Contact forces on a line: energy bounds for AAB, ABB and AABB with masses 3 : 1

Particles on a continuous line, at zero total momentum, have H = Σpᵢ²/2mᵢ − Σgᵢⱼ δ(xᵢ − xⱼ), with ħ = 1, masses m_A = 3 and m_B = 1, and couplings g_AA = 1, g_AB = 1 and g_BB = 2. Like particles are bosons. Bound the bottom E of the spectrum of AAB, ABB and AABB, and test its stability.

Bounds given as decimals are rounded outwards (lower ones down, upper ones up), and decimal values of ε down. Percentages come from the printed numbers.

Pairs. If the kinetic energy is shared out as Σaᵢⱼpᵢⱼ², with pᵢⱼ conjugate to xᵢ − xⱼ, each attractive pair contributes at least −g²/4a. With μ the reduced mass, the naive a = 1/[2μ(N − 1)], for N particles, drops the pairs' overall motion, and Hall and Post's a = (mᵢ + mⱼ)/(2μΣm) does not. Their optimized version also mixes spectators' momenta into each pᵢⱼ (particles are numbered alphabetically). Percentages are gaps to the best upper bound, relative to its size.
For AAB, the attractive pairs AA and AB get a = (1/6, 1/3) and E ≥ −3/2 + 2 × (−3/4) = −3 (52%), or a = (2/7, 8/21) and E ≥ −7/8 + 2 × (−21/32) = −35/16 (11%). Optimizing gained nothing, once the mixing was rounded to simple fractions.
For ABB, the attractive pairs AB and BB get a = (1/3, 1/2) and E ≥ 2 × (−3/4) − 2 = −7/2 (53%), or a = (8/15, 2/5) and E ≥ 2 × (−15/32) − 5/2 = −55/16 (50%). With p₁₂ = (p₁ − p₂)/2 and p₂₃ = (p₂ − p₃)/2, the shares can be a = (0.3703, 0.8148), rounded down, and E ≥ −2.578 (12%).
For AABB, the attractive pairs AA, AB and BB get a = (1/9, 2/9, 1/3) and E ≥ −9/4 + 4 × (−9/8) − 3 = −39/4 (83%), or a = (1/4, 1/3, 1/4) and E ≥ −1 + 4 × (−3/4) − 4 = −8 (50%). With p₁₂ = (p₁ − p₂)/2, p₁₃ = (p₁ − p₃)/2 + (2/11)p₂ + (1/11)p₄ and p₃₄ = (p₃ − p₄)/2, the shares can be a = (0.21990, 0.28009, 0.60879), rounded down, and E ≥ −6.350 (19%).

Orderings. Cut space into the orderings of the particles, and split each contact's g into shares y and y′ for the two orderings that meet there. In one ordering, give the particles numbers u that step up by y from left to right. Completing the squares |∂ᵢΨ + 2mᵢuᵢΨ|², with Σmu shifted to 0, absorbs those shares and leaves the energy ε = −2[Σmu² − (Σmu)²/Σm], so E ≥ min ε. One choice is y = g/2. Another is Barta's, 2mᵢuᵢ = −∂ᵢ ln ψ for ψ = exp(−Σκᵢⱼ|xᵢ − xⱼ|) with κ = μg, and then ε is ψ's local energy. Mirror images are counted together.
For AAB, κ = 3/2 (AA) and 3/4 (AB).
ordering | ε for y = g/2 | 2mu from ψ | its ε
AAB | −12/7 | −9/4, 3/4, 3/2 | −33/16
ABA | −3 | −9/4, 0, 9/4 | −27/16
Halving is limited by ABA, where u = (0, 1/2, 1) and E ≥ −2[13/4 − (7/2)²/7] = −3 (52%). Barta's choice is limited by AAB, and gives E ≥ −33/16 (4.7%).
For ABB, κ = 3/4 (AB) and 1 (BB).
ordering | ε for y = g/2 | 2mu from ψ | its ε
ABB | −17/5 | −3/2, −1/4, 7/4 | −31/16
BAB | −1 | −7/4, 0, 7/4 | −49/16
Halving is limited by ABB, where u = (0, 1/2, 3/2) and E ≥ −2[5/2 − 2²/5] = −17/5 (48%). Barta's choice is limited by BAB, and gives E ≥ −49/16 (34%).
For AABB, κ = 3/2 (AA), 3/4 (AB) and 1 (BB).
ordering | ε for y = g/2 | 2mu from ψ | its ε
AABB | −103/16 | −3, 0, 1/2, 5/2 | −19/4
ABAB | −19/4 | −3, −1, 3/2, 5/2 | −11/2
ABBA | −13 | −3, −1, 1, 3 | −4
BAAB | −3 | −5/2, −3/2, 3/2, 5/2 | −7
Halving is limited by ABBA, where u = (0, 1/2, 3/2, 2) and E ≥ −2[29/2 − 8²/8] = −13 (144%). Barta's choice is limited by BAAB, and gives E ≥ −7 (32%).

Best shares. Maximizing min ε, with y + y′ ≥ g at each contact, is a convex problem, whose solution is rounded here. The last column compares its multipliers with the orderings' probabilities in the best one-term trial state, each rounded so that they add up to 1. For AAB:
ordering | y | ε | probability
AAB | 0.5, 0.595 | −1.975 | 0.771 / 0.754
ABA | 0.405, 0.405 | −1.969 | 0.229 / 0.246
So E ≥ −1.975, and with six decimals in y, E ≥ −1.9728 (0.11%, 0.05 s).
For ABB:
ordering | y | ε | probability
ABB | 0.24, 1 | −2.315 | 0.631 / 0.667
BAB | 0.76, 0.76 | −2.311 | 0.369 / 0.333
So E ≥ −2.315, and with six decimals in y, E ≥ −2.313 (0.83%, 0.01 s).
For AABB:
ordering | y | ε | probability
AABB | 0.5, 0.346, 1 | −5.354 | 0.370 / 0.387
ABAB | 0.177, 0.654, 0.898 | −5.348 | 0.301 / 0.300
ABBA | 0.102, 1, 0.102 | −5.349 | 0.098 / 0.113
BAAB | 0.823, 0.5, 0.823 | −5.356 | 0.231 / 0.200
So E ≥ −5.356, and with six decimals in y, E ≥ −5.352 (0.54%, 0.02 s).

Upper bounds. The state exp(−Σ c × gap between neighbours) is continuous if each rate c depends only on the two groups that the gap separates, and an ordering then has weight Π1/c, as does its mirror image.
For AAB, ψ has c = 9/4 (A|AB) and 3/2 (B|AA), and the weighted mean of its ε gives E ≤ −63/32. Rates (2.3, 1.5) give −1.9694, and a sum of six such terms gives −1.9707 (0.06 s).
For ABB, ψ has c = 3/2 (A|BB) and 7/4 (B|AB), and the weighted mean of its ε gives E ≤ −91/40. Rates (1.7, 1.7) give −2.285, and a sum of six such terms gives −2.294 (0.1 s).
For AABB, ψ has c = 3 (A|ABB), 5/2 (B|AAB), 3 (AA|BB) and 4 (AB|AB), and the weighted mean of its ε gives E ≤ −354/67. Rates (3.2, 2.4, 3.1, 4) give −5.309, and a sum of six such terms gives −5.323 (0.8 s).

Result. The same method bounds the fragments, whose energies are the break-up thresholds. For AAB, −1.9728 ≤ E ≤ −1.9707. The thresholds obey E(AA) ≥ −3/4 and E(AB) ≥ −3/8, so AAB is stable by at least 1.2. For ABB, −2.313 ≤ E ≤ −2.294. The thresholds obey E(BB) ≥ −1 and E(AB) ≥ −3/8, so ABB is stable by at least 1.2. For AABB, −5.352 ≤ E ≤ −5.323. The thresholds obey E(ABB) ≥ −2.313, E(AAB) ≥ −1.973, E(BB) + E(AA) ≥ −1.750 and E(AB) + E(AB) ≥ −0.750, so AABB is stable by at least 3.0.